The mixture A₄B₃ in a one-dimensional trap, with contact forces

Four bosons A of mass 1 and three bosons B of mass 3 move in ℝ, each with p²/2m + ½mx² (ħ = ω = 1). A pair at distance r has V = 0.2δ(r) for AA, V = −0.3δ(r) for AB and V = 0.1δ(r) for BB. E is the ground-state energy.

Bounds, including those on the pairs' levels, are rounded outwards (lower ones down, upper ones up). The gap and percentages come from the printed numbers.

The total mass is 4 + 9 = 13. Post's identity makes H − 1/2 a sum of pair terms ½wp² + ½kr² + V, with k = mm′/13 and w = (m + m′)²/(13mm′). For gδ(r) the lowest level is η√(wk), where 2Γ(¾ − η/2)/Γ(¼ − η/2) = −γ and γ = g/(w³k)^¼.
pair | number | k | w | √(wk) | γ | η | level ≥
AA | 6 | 1/13 | 4/13 | 0.1538 | 0.9192 | 0.8708 | 0.1339
AB | 12 | 3/13 | 16/39 | 0.3077 | −0.84437 | −0.1684 | −0.0519
BB | 3 | 9/13 | 4/13 | 0.4615 | 0.2654 | 0.6352 | 0.2931
So E ≥ 0.5 + 6 × 0.1339 − 12 × 0.0519 + 3 × 0.2931 = 1.5599.

The internal kinetic energy of A₄ and B₃ can be reshared, since any normalized mix of pᵢ − P/N, pⱼ − P′/N′ and two species' relative momentum is conjugate to r, with P and P′ their total momenta. A share s from N bosons of total mass M gives like pairs w = 4s/M, and n unlike pairs √w = Σ√(s(N − 1)²/Mn) + √((M + M′)²/13MM′n). A gives 0.15 (was 4/13) to AA and 0.85 (was 9/13) to AB; B gives 0.68 (was 4/13) to AB and 0.32 (was 9/13) to BB (30 ms to optimize).
pair | w, rounded down | √(wk) | γ | η | level ≥
AA | 0.15 × 1 ≥ 0.15000 | 0.1074 | 1.576 | 1.0177 | 0.1093
AB | [√(0.85 × 3/16) + √(0.68 × 1/27) + √(13/432)]² ≥ 0.53492 | 0.3513 | −0.6920 | −0.0152 | −0.0054
BB | 0.32 × 4/9 ≥ 0.14222 | 0.3138 | 0.4734 | 0.7232 | 0.2269
Now E ≥ 0.5 + 6 × 0.1093 − 12 × 0.0054 + 3 × 0.2269 = 1.7717.

From above take exp(−½Σar²), with a = 0.041 for AA, 0.35 for AB and 0.62 for BB. A pair has ⟨r²⟩ = (1/2)R and ⟨δ⟩ = 1/√(πR), where R is its resistance in a network of conductances a. Modes within A have stiffness 4 × 0.041 + 3 × 0.35 = 1.214 and within B have stiffness 4 × 0.35 + 3 × 0.62 = 3.26. Energies are rounded up.
pair | R | (1/4)a(1/m + 1/m′) | (1/4)kR | ⟨V⟩ | all such pairs
AA | 2/1.214 ≈ 1.647 | 0.0205 | 0.0317 | 0.0880 | 0.8412
AB | (3/4)/1.214 + (2/3)/3.26 + 1/4.200 ≈ 1.060 | 0.1167 | 0.0612 | −0.1643 | 0.1632
BB | 2/3.26 ≈ 0.6135 | 0.1034 | 0.1062 | 0.0721 | 0.8451
With the centre of mass, E ≤ 2.3495.

So 1.7717 ≤ E ≤ 2.3495. The gap 0.5778 is 21% of the trial state's Σ|⟨V⟩| = 2.72, and resharing closed 27% of Post's. Gaussians of the unrounded widths overshoot the reshared levels by totals of 0.1990 for AA, 0.3410 for AB and 0.0280 for BB, leaving 0.0098 for the trial state's extra kinetic energy and rounding. Attraction wins, as E is below the free 3.5.

Changing only AB gives:
V for AB | A's share to AB | Post | reshared | upper
0.3δ(r) | 0.68 | 5.318 | 5.318 | 5.725
−0.15δ(r) | 0.79 | 2.987 | 3.029 | 3.294
−0.6δ(r) | 0.932 | −2.800 | −1.585 | 0.142